Ground-state conditions on ⟨X⟩ for the transverse-field Ising ferromagnet on the fluorite net, h = 3

Spins 1/2 with Pauli matrices X, Y, Z sit on the infinite fluorite net (eight- and four-coordinated sites). Its 3D cell has three sites (A, B1, B2), and B1(1,0,0) is B1 shifted by (1,0,0) cells. Each cell's eight bonds are equivalent, with J = −1: A–B1, A–B1(1,0,0), A–B1(0,1,0), A–B1(0,0,−1), A–B2, A–B2(0,1,0), A–B2(−1,1,0), A–B2(0,1,1).
H = Σ J ZᵢZⱼ − h Σ Xᵢ counts each bond once, with h = 3. Bound x(B), the mean of ⟨X⟩ over the B sites, from both sides, for every periodic state that has the least energy per site, e.

Bounds and ranges are rounded outwards (lower ends down, upper ends up). Widths and percentages come from the printed numbers.

Let z be the mean of ⟨ZZ⟩ over the bonds and x(A), x(B) those of ⟨X⟩ over each letter's sites. Then e = −(8/3)z − x(A) − 2x(B). A ground state is stationary, ⟨[H, O]⟩ = 0 for any local O. It is also stable, ⟨P†[H, P]⟩ ≥ 0, as no local operator P can lower its energy (Bratteli–Kishimoto–Robinson). Both conditions are linear in the state, so they survive averaging over symmetries.

Call B1 site 0 and its neighbours A, A(−1,0,0), A(0,−1,0), A(0,0,1) sites 1 to 4. Then
  [H, Z₀]/2i = 3Y₀
  [H, Y₀]/2i = −3Z₀ + X₀Z₁ + X₀Z₂ + X₀Z₃ + X₀Z₄
For P = aZ₀ + ibY₀, stability reads a²(3x(B)) + 2ab(3) + b²(3x(B) + 4z) ≥ 0 for all real a and b. So x(B) > 0 and, since |⟨ZZ⟩| ≤ 1, the determinant gives 3x(B)² + 4x(B) ≥ 3. That alone proves x(B) ≥ 0.535.
Stationarity of Y₀Z₁, with equivalent strings merged, is
  x(B) + 3⟨Y₀Y₁⟩ − 3z + 3⟨X₀Z₁Z₂⟩ = 0.

Any state bounds e from above. These repeat a unit along the given cell vectors, perhaps with commuting or disjoint gates on top, so that interval arithmetic can evaluate them on the infinite lattice.
optimized unit | repeated by | e ≤
three unentangled spins | (1,0,0) (0,1,0) (0,0,1) | −3.5600
three spins with 8 commuting gates exp(−iθSᶻSᶻ), one a bond, in local axes | (1,0,0) (0,1,0) (0,0,1) | −3.5712
one 15-site cluster | (1,0,2) (1,−1,−1) (0,2,1) | −3.5661
one 15-site cluster joined by three 4-site and one 3-site gate | (1,0,2) (1,−1,−1) (0,2,1) | −3.5698

The matrix ⟨P†Q⟩ over any list of operators is positive semidefinite in every state. A ground state averaged over symmetries keeps its energy, so entries can be equated under translations and 48 point operations, and many vanish or coincide by spin symmetries and time reversal. Optimizing over the remaining entries, or moments, is a semidefinite program, whose dual certificate is verified in interval arithmetic. Lists are centred on A and B1, with 1 included, and reach is the sum of an operator's sites' distances from the centre, in bonds. This positivity uses X, Y, Z to reach 3 (207+153); H's own bond strings to reach 5 (104+92); other Pauli strings on bonds to reach 1 (64+32). Stability uses X, Y, Z to reach 2 (63+81); bond strings to reach 1 (72+36). The equations come from those short products O of two listed operators whose commutator needs no new moment. Each row minimizes and maximizes x(B), and also e where no trial energy is assumed.
row | constraints | moments | equations | x(B) | width, of the possible 2 | e | seconds for x(B)
1 | positivity, and e at most the unentangled state's | 430 | 0 | 0.559 to 0.753 | 9.7% | ≥ −3.5822 | 4
2 | positivity, and e at most the best trial state's | 430 | 0 | 0.590 to 0.727 | 6.9% | ≥ −3.5822 | 4
3 | positivity and stationarity, with no trial state | 430 | 10 | −1.000 to 1.000 | 100% | −3.5815 to 3.5815 | 2
4 | row 3, and stability for P on one site | 430 | 10 | 0.639 to 0.957 | 16% | −3.5815 to −3.0132 | 5
5 | row 3, and stability for sums of one-site operators | 449 | 20 | 0.644 to 0.938 | 15% | −3.5815 to −3.1445 | 4
6 | row 5, with bond strings in those sums | 742 | 68 | 0.651 to 0.932 | 14% | −3.5793 to −3.2087 | 5
7 | row 6 without stationarity | 742 | 0 | 0.650 to 0.944 | 15% | −3.5812 to −3.1959 | 7
8 | row 6, and e at most the best trial state's | 742 | 68 | 0.651 to 0.674 | 1.2% | ≥ −3.5793 | 7
9 | row 8 with longer lists | 1797 | 167 | 0.652 to 0.664 | 0.60% | ≥ −3.5754 | 52

Row 9 takes X, Y, Z to reach 4 (333+399); other Pauli strings on bonds to reach 3 (256+256) for positivity and X, Y, Z to reach 3 (207+153) for stability. The trial energy alone (row 2) leaves a window of 0.137, stability and stationarity alone (row 6) leave 0.281, and together (row 8) they leave 0.023. With no wavefunction at all, the conditions prove e ≤ −3.2087, which is weaker than even the unentangled state.

The rows' certificates aren't printed. Row 9 gives the best lower bound on e, and a trial state the best upper one. So −3.5754 ≤ e ≤ −3.5712, which is 0.0112 to 0.0154 below the unentangled state's −3.5600. Quantum Monte Carlo on 1536 sites at temperature 1/10 gives an uncertified −3.5730 ± 0.0008.
The result is 0.652 ≤ x(B) ≤ 0.664, from row 9. The unentangled state has 0.641, which is ruled out, and the best trial state has 0.653. Row 8 also bounds other symmetry-averaged means:
mean | proved range
z | 0.649 to 0.679
x(A) | 0.460 to 0.493
ZZ on A–A(1,0,0) (2 steps apart) | 0.742 to 0.783
ZZ on A–B2(1,0,0) (3 steps apart) | 0.630 to 0.670
ZZ on A–B1(−1,0,0) (3 steps apart) | 0.625 to 0.671
ZZ on A–A(1,1,1) (4 steps apart) | 0.722 to 0.792

At other fields, row 6 needs no trial state to give:
h | x(B) | e | width of e's range, relative to its lower end
1 | 0.244 to 0.807 | −2.7704 to −1.2803 | 54%
2 | 0.464 to 0.877 | −3.0772 to −2.2544 | 27%
4 | 0.814 to 0.962 | −4.2731 to −4.1678 | 2.5%
5 | 0.944 to 0.977 | −5.1513 to −5.1368 | 0.28%
7 | 0.987 to 0.989 | −7.0990 to −7.0977 | 0.018%